He⁺ in a spherical cavity with a metal wall: local-energy bounds

In atomic units, H = −½∇² − 2/r + 2 − 0.5/(1 − r²) acts in the 3D continuum region r < 1, with ψ = 0 at r = 1. The last two terms are the potentials of the charge that the nucleus and the electron induce on the grounded wall. Bound E, the second level with ℓ = 0, from both sides. Levels are counted within that sector.

Bounds are rounded outwards (lower ones down, upper ones up). Gaps come from the printed numbers.

Put r = x and write the radial function as f(x). On 0 < x < 1,
  Hf = [−(x − x³)f″ − (2 − 2x²)f′ − (4 − 3x − 4x² + 4x³)f]/(2x − 2x³).
The boundary condition is f(1) = 0. Any such f with one simple node and a bounded local energy e = Hf/f is the second eigenfunction of H − e, with eigenvalue 0, so E lies between the extremes of e. The node is put at x = 5/11. For e to stay finite, f needs f′(0) = −2f(0) (the cusp), f″(1) = −(3/2)f′(1) and f″(5/11) = −(22/5)f′(5/11).

The simplest choice is f = 15125 − 30250x − 57235x² + 151681x³ − 96866x⁴ + 17545x⁵ = (1 − x)(5 − 11x)(3025 + 3630x − 6486x² + 1595x³). Then e = (101957 + 91823x − 38115x² − 25944x³ + 6380x⁴)/(6050 + 13310x − 5712x² − 9782x³ + 3190x⁴), which is least near x = 0.45 and greatest at x = 1, so 13.18 ≤ E ≤ 6481/336.

Degree 6 allows:
  f = (1 − x)(5 − 11x)(450 + 540x − 638x² − 485x³ + 385x⁴) = 2250 − 4500x − 6880x² + 13723x³ + 2667x⁴ − 11495x⁵ + 4235x⁶,
  f′ = −4500 − 13760x + 41169x² + 10668x³ − 57475x⁴ + 25410x⁵,
  f″ = −13760 + 82338x + 32004x² − 229900x³ + 127050x⁴,
  (2x − 2x³)·Hf = 66030x − 150656x² − 197152x³ + 530507x⁴ + 11863x⁵ − 440499x⁶ + 133927x⁷ + 62920x⁸ − 16940x⁹,
  e = (13206 + 25334x − 4340x² − 19877x³ − 1940x⁴ + 1540x⁵)/(900 + 1980x − 196x² − 2246x³ − 200x⁴ + 770x⁵).
Expand both polynomials in x^j(1 − x)^(5 − j):
j | numerator | denominator | ratio
0 | 13206 | 900 | 14.67
1 | 91364 | 6480 | 14.10
2 | 229056 | 16724 | 13.70
3 | 251167 | 18046 | 13.92
4 | 112652 | 7140 | 15.78
5 | 13923 | 1008 | 13.81
The denominators are positive, so f has no other zero and e is a weighted mean of the ratios. Rows 2 and 4, rounded outwards, prove 13.69 ≤ E ≤ 15.78. Subdivision sharpens that to 13.81 ≤ E ≤ 14.69, with e least at x = 1.

The next level in the sector is Δ ≈ 23.8 higher. Polynomials that share a numerical solution's node, near x = 0.4519, are fitted to flatten e about its energy. Checked exactly, they give:
degree | lower | upper | gap/Δ | seconds
7 | 14.24 | 14.46 | 0.0092 | 0.01
9 | 14.3571 | 14.3624 | 2.2e-4 | 0.02
11 | 14.359841 | 14.359902 | 2.6e-6 | 0.03
13 | 14.35987133 | 14.35987193 | 2.5e-8 | 0.04

At E ≈ 14.36 the eigenfunction's series begins 1 − 2x − 2.95x² + 5.27x³ + 2.69x⁴ − 4.81x⁵, and f/2250 begins 1 − 2x − 3.06x² + 6.10x³ + 1.19x⁴ − 5.11x⁵. The printed f of degree 6 has ⟨r⟩ ≈ 0.5094, against 0.5112 for the eigenfunction (both uncertified). Its bounds are 0.037 Δ apart, while its mean energy is only 2.5e-5 Δ below E (from unrounded values). With the node held at 5/11, the fit of degree 13 gives only 14.07 ≤ E ≤ 14.58, a gap of 0.021 Δ.

Local-energy bounds on the lowest level at four values of ℓ:
ℓ | lower | upper
0 | 0.800 | 0.801
1 | 7.420 | 7.421
2 | 14.288 | 14.289
3 | 22.228 | 22.229
So E lies above the lowest levels of ℓ = 0, 1 and 2, and below every level of ℓ = 3.